A colour centre with 9 nuclei, in a field

An electron spin 1/2 has H = 200 Sᶻ + Σ A S·I (model values, MHz) with 1 × ²⁹Si (I = 1/2, A = 60), 3 × ¹³C (I = 1/2, A = 50), 2 × ¹³C (I = 1/2, A = 40) and 3 × ¹³C (I = 1/2, A = −8). Bound the lowest energy E at M = Sᶻ + Σ Iᶻ = −3, 0 and 3.

Bounds are rounded outwards (lower ones down, upper ones up), and the pieces' minima and the coefficients in Hψ/ψ are rounded down. Gains and percentages come from the printed bounds.

A star of bonds has no sign problem, so by Perron–Frobenius each group's total spin K is maximal in the lowest state, K = (1/2, 3/2, 1, 3/2). Give each a piece A S·K + βSᶻ − μm, with m = Sᶻ + Kᶻ. These sum to H − μM if Σβ = 200 + 3μ, and then E ≥ μM + the sum of their minima. Their lower Breit–Rabi levels are −A/4 − μm − ½√(A²(K+½)² + 2Aβm + β²), or AK/2 ± β/2 − μm in the stretched states m = ±(K+½). With μ = 0, β = (80, 65, 55, 0) gives E ≥ −65.000 − 84.481 − 56.971 − 6.000 = −212.452 at every M.

Barta's bound is E ≥ min Hψ/ψ for any ψ > 0, with the off-diagonal elements made negative. View a group as 2K qubits with n up, and take ψ = Π zⁿ. To the diagonal energy, flip-flops add −Σ|A|z(2K − n)/2 with the electron up, and −Σ|A|n/(2z) with it down.

M = −3. The basis state Sᶻ = −1/2, Kᶻ = (1/2, −1/2, −1, −3/2) gives E ≤ −(200 + 60×1/2 − 50×1/2 − 40×1 + 8×3/2)/2 = −88.5. With μ = −49 the minima are:
  A = 60, β = 18.3, at m = 0: −15 − ½√(60² + 18.3²) ≥ −46.365
  A = 50, β = 76.2, at m = −1: −12.5 − 49 − ½√(100² − 7620 + 76.2²) ≥ −106.740
  A = 40, β = 18.6, at m = −3/2 (stretched): 20 − 9.3 − 73.5 ≥ −62.800
  A = −8, β = −60.1, at m = −1: 2 − 49 − ½√(16² − 961.6 + 60.1²) ≥ −73.956
So E ≥ −46.365 − 106.740 − 62.800 − 73.956 + 147 = −142.861. With z = (1.6, 1.1, 0.71, 0.077), Hψ/ψ is at least:
  electron up, Σn = 1: −126.324 + 78n₁ + 52.5n₂ + 34.2n₃ − 3.692n₄, least at (0, 0, 0, 1): −130.016
  electron down, Σn = 2: −33.5 − 48.75n₁ − 47.728n₂ − 48.17n₃ − 47.949n₄, least at (1, 0, 1, 0): −130.42
So E ≥ −130.42 by Barta. Diagonalizing 13 states certifies [−117.443, −117.442], with ⟨Kᶻ⟩ ≈ (0.00, −0.51, −0.66, −1.49).

M = 0. The basis state Sᶻ = −1/2, Kᶻ = (1/2, 3/2, 0, −3/2) gives E ≤ −(200 + 60×1/2 + 50×3/2 + 8×3/2)/2 = −158.5. With μ = −13 the minima are:
  A = 60, β = 63, at m = 0: −15 − ½√(60² + 63²) ≥ −58.500
  A = 50, β = 70, at m = 0: −12.5 − ½√(100² + 70²) ≥ −73.533
  A = 40, β = 50, at m = −1/2: −10 − 6.5 − ½√(60² − 2000 + 50²) ≥ −48.516
  A = −8, β = −22, at m = −2 (stretched): −6 + 11 − 26 ≥ −21.000
So E ≥ −58.500 − 73.533 − 48.516 − 21.000 = −201.549. With z = (2.08, 2.08, 2.08, 1), Hψ/ψ is at least:
  electron up, Σn = 4: −280.1 + 92.4n₁ + 77n₂ + 61.6n₃, least at (0, 0, 1, 3): −218.5
  electron down, Σn = 5: −33.5 − 44.424n₁ − 37.02n₂ − 29.616n₃, least at (1, 3, 1, 0): −218.6
So E ≥ −218.6 by Barta. Diagonalizing 38 states certifies [−174.4810, −174.4809], with ⟨Kᶻ⟩ ≈ (0.41, 1.10, 0.43, −1.49).

M = 3. The basis state Sᶻ = −1/2, Kᶻ = (1/2, 3/2, 1, 1/2) gives E ≤ −(200 + 60×1/2 + 50×3/2 + 40×1 − 8×1/2)/2 = −170.5. With μ = 3.8 the minima are:
  A = 60, β = 76, at m = 0: −15 − ½√(60² + 76²) ≥ −63.415
  A = 50, β = 60, at m = 1: −12.5 − 3.8 − ½√(100² + 6000 + 60²) ≥ −86.300
  A = 40, β = 52.4, at m = 1/2: −10 − 1.9 − ½√(60² + 2096 + 52.4²) ≥ −57.840
  A = −8, β = 23, at m = 1: 2 − 3.8 − ½√(16² − 368 + 23²) ≥ −12.011
So E ≥ −63.415 − 86.300 − 57.840 − 12.011 + 11.4 = −208.166. With z = (5, 6.2, 8, 46), Hψ/ψ is at least:
  electron up, Σn = 7: −1453.5 + 180n₁ + 180n₂ + 180n₃ + 180n₄, least at (1, 3, 2, 1): −193.5
  electron down, Σn = 8: −33.5 − 36n₁ − 29.033n₂ − 22.5n₃ + 3.913n₄, least at (1, 3, 2, 2): −193.773
So E ≥ −193.773 by Barta. Diagonalizing 13 states certifies [−181.6922, −181.6921], with ⟨Kᶻ⟩ ≈ (0.49, 1.48, 0.99, 0.50).

Each bound's distance from the upper end of E's enclosure, relative to that end's gain below the basis state. The last two bounds optimize a log ψ that is quadratic in the n's:
M | gain | pieces | Barta | quadratic, lower | quadratic, upper
−3 | 28.942 | 88% | 45% | −117.443 (<0.01%) | −117.442 (<0.01%)
0 | 15.9809 | 169% | 276% | −174.64 (1.0%) | −174.4789 (0.013%)
3 | 11.1921 | 237% | 108% | −181.6923 (<0.01%) | −181.6921 (<0.01%)